Exactly solvable pieces for the spin-5/2 Heisenberg model on the pendant-spin star lattice, J = (1, 1, 1)

Spins 5/2 sit on the infinite star lattice with one extra site hanging from every site. Its 2D cell has twelve sites (A1 to A6, B1 to B6), and A6(0,−1) is A6 shifted by (0,−1) cells. Each cell's 15 bonds form three symmetry classes:
class 1, J₁ = 1: A1–A2, A1–A4, A2–A4, A3–A5, A3–A6, A5–A6 (making triangles)
class 2, J₂ = 1: A1–A6(0,−1), A2–A3, A4–A5(−1,0) (making dimers)
class 3, J₃ = 1: A1–B3, A2–B1, A3–B2, A4–B4, A5–B5, A6–B6 (to the pendant sites, making dimers)
H = Σ J Sᵢ·Sⱼ counts each bond once, with ħ = 1. Bound the ground-state energy per site, e.

Decimal bounds are rounded outwards (lower ones down, upper ones up). Gaps and percentages come from the printed numbers.

Let cₖ be the mean of ⟨S·S⟩ over class k. The classes have 1/2, 1/4 and 1/2 bonds per site, so e = (1/2)c₁ + (1/4)c₂ + (1/2)c₃. An operator inequality on a small piece, averaged over its symmetry copies, constrains c₁, c₂ and c₃ in any state. Minimizing e under such constraints gives a lower bound. A piece's sites are numbered as listed, and a sum of spins shares its letter with its quantum number.

Single bonds allow −35/4 ≤ c₁, c₂, c₃ ≤ 25/4, so e ≥ −175/16, with the optimum c = (−35/4, −35/4, −35/4).

Stars.
(a) On the two-arm star {A1, B3, A6(0,−1)}, K = S₂+S₃ and T = S₁+K give S₁·K = (1/2)T(T+1) − (1/2)K(K+1) − 35/8, with minimum −15 at (K, T) = (5, 5/2) (next −25/2 at (4, 3/2), then −23/2 at (5, 7/2)). Its bonds 1–3 (class 2) and 1–2 (class 3) give c₂ + c₃ ≥ −15, which the last optimum's −35/2 violates.
(b) On the three-arm star {A1, A2, A4, B3}, K = S₂+S₃+S₄ and T = S₁+K give S₁·K = (1/2)T(T+1) − (1/2)K(K+1) − 35/8, with minimum −85/4 at (K, T) = (15/2, 5) (next −75/4 at (13/2, 4), then −65/4 at (11/2, 3)). Its bonds 1–2, 1–3 (class 1) and 1–4 (class 3) give 2c₁ + c₃ ≥ −85/4, which the last optimum's −105/4 violates.
By (a) and (b), e = (1/4)(c₂ + c₃) + (1/4)(2c₁ + c₃) ≥ −15/4 − 85/16 = −145/16, now at c = (−25/4, −25/4, −35/4).

Simplices.
(c) On the triangle {A1, A2, A4}, T = S₁+S₂+S₃ gives S₁·S₂ + S₁·S₃ + S₂·S₃ = (1/2)T(T+1) − 105/8, with minimum −51/4 at T = 1/2 (next −45/4 at 3/2, then −35/4 at 5/2). Its three bonds of class 1 give 3c₁ ≥ −51/4, which the last optimum's −75/4 violates.
By c₃ ≥ −35/4, (a) and (c), e = (1/4)c₃ + (1/4)(c₂ + c₃) + (1/6)(3c₁) ≥ −35/16 − 15/4 − 17/8 = −129/16, now at c = (−17/4, −25/4, −35/4).

Pieces with weighted inner bonds.
(d) On the tailed triangle {A1, B3, A2, A4}, K = S₃+S₄, L = S₂+K and T = S₁+L give 6S₁·L + 5S₃·S₄ = 3T(T+1) − 3L(L+1) + (5/2)K(K+1) − 70, with minimum −445/4 at (K, L, T) = (2, 9/2, 2) and (3, 11/2, 3) (next −425/4 at (1, 7/2, 1) and (4, 13/2, 4)). Its bonds 1–3, 1–4, 3–4 (class 1) and 1–2 (class 3), counted with their weights, give 17c₁ + 6c₃ ≥ −445/4, which the last optimum's −499/4 violates.
By c₃ ≥ −35/4, (a) and (d), e = (5/68)c₃ + (1/4)(c₂ + c₃) + (1/34)(17c₁ + 6c₃) ≥ −175/272 − 15/4 − 445/136 = −2085/272, now at c = (−235/68, −25/4, −35/4).

Trial states give upper bounds.
Point the spins in a plane, with A1 at 0°, A2 at 120°, A3 at 300°, A4 at 240°, A5 at 60°, A6 at 180°, B1 at 300°, B2 at 120°, B3 at 180°, B4 at 60°, B5 at 240°, B6 at 0° in every cell. Then c₁ = (25/4)cos 120°, c₂ = (25/4)cos 180° and c₃ = (25/4)cos 180°, so e ≤ −25/4 = −6.25.
Put A3, A4, A6, B1, B3 and B5 down and A1, A2, A5, B2, B4 and B6 up in every cell. Then 4 of 6, 3 of 3 and 6 of 6 bonds are antiparallel, so c = (−25/12, −25/4, −25/4) and e ≤ −275/48 < −5.7291.
On each antiparallel bond, with i up and j down, now apply exp(−2iθ SˣᵢSʸⱼ), and write s = sin θ, u = cos θ. These gates commute, and a partner of spin S shortens a site's mean spin by u^(2S). Summing 2S over a site's partners gives m = 15 (A1, A2, A3, A6), 20 (A4, A5) and 5 (B1, B2, B3, B4, B5, B6). With g = uᵐ⁻¹, a gated bond's ⟨S·S⟩ is multiplied by gᵢgⱼ + s(gᵢ + gⱼ), and any other's by u^(2S) for each partner that its ends don't share:
  c₁ = (25/12)u²⁰ − (25/6)u³³ − (25/6)su¹⁴ − (25/6)su¹⁹
  c₂ = −(25/6)u²⁸ − (25/12)u³⁸ − (25/3)su¹⁴ − (25/6)su¹⁹
  c₃ = −(25/6)u¹⁸ − (25/12)u²³ − (25/4)su⁴ − (25/6)su¹⁴ − (25/12)su¹⁹
At s = 0.08, c ≈ (−2.4263, −6.6035, −6.8369) and e ≤ −6.2824.

Each row keeps the pieces above it, except in the last column. Gaps run from the exact fractions above to the −6.2824 of the gated state, relative to its magnitude.
pieces added | inequalities kept for these pieces (the strongest for each left side) | e ≥ | gap | e ≥ from these and single bonds
single bonds | 6 | −10.9375 | 74% | −10.9375
stars | 8 | −9.0625 | 44% | −9.0625
simplices | 1 | −8.0625 | 28% | −8.6875
pieces with weighted inner bonds | 32 | −7.6655 | 22% | −7.8423
The last column also rests on:
  21c₁ + 8c₂ + 8c₃ ≥ −775/4, from weights 8 (1–2, 1–3, 1–4, 1–5) and 5 (4–5) on the 5-site piece {A1, B3, A6(0,−1), A2, A4}
  for simplices, e = (1/4)c₂ + (1/2)c₃ + (1/6)(3c₁) ≥ −35/16 − 35/8 − 17/8 = −139/16
  for pieces with weighted inner bonds, e = (5/84)c₂ + (13/42)c₃ + (1/42)(21c₁ + 8c₂ + 8c₃) ≥ −25/48 − 65/24 − 775/168 = −2635/336
Of the inequalities kept in all rows together, 36 aren't printed above, as no bound in the table needs them.

So −7.6655 ≤ e ≤ −6.2824. The gated state leaves slack 1.9131 in c₃ ≥ −35/4, 1.5596 in (a) and 28.9815 in (d). Multiplied by 5/68, 1/4 and 1/34, that is 10%, 28% and 62% of the gap of 1.3831. With e ≤ −6.2824, single bonds and the lettered inequalities force −4.250 ≤ c₁ ≤ −0.689; c₂ ≤ −0.717; c₃ ≤ −3.939.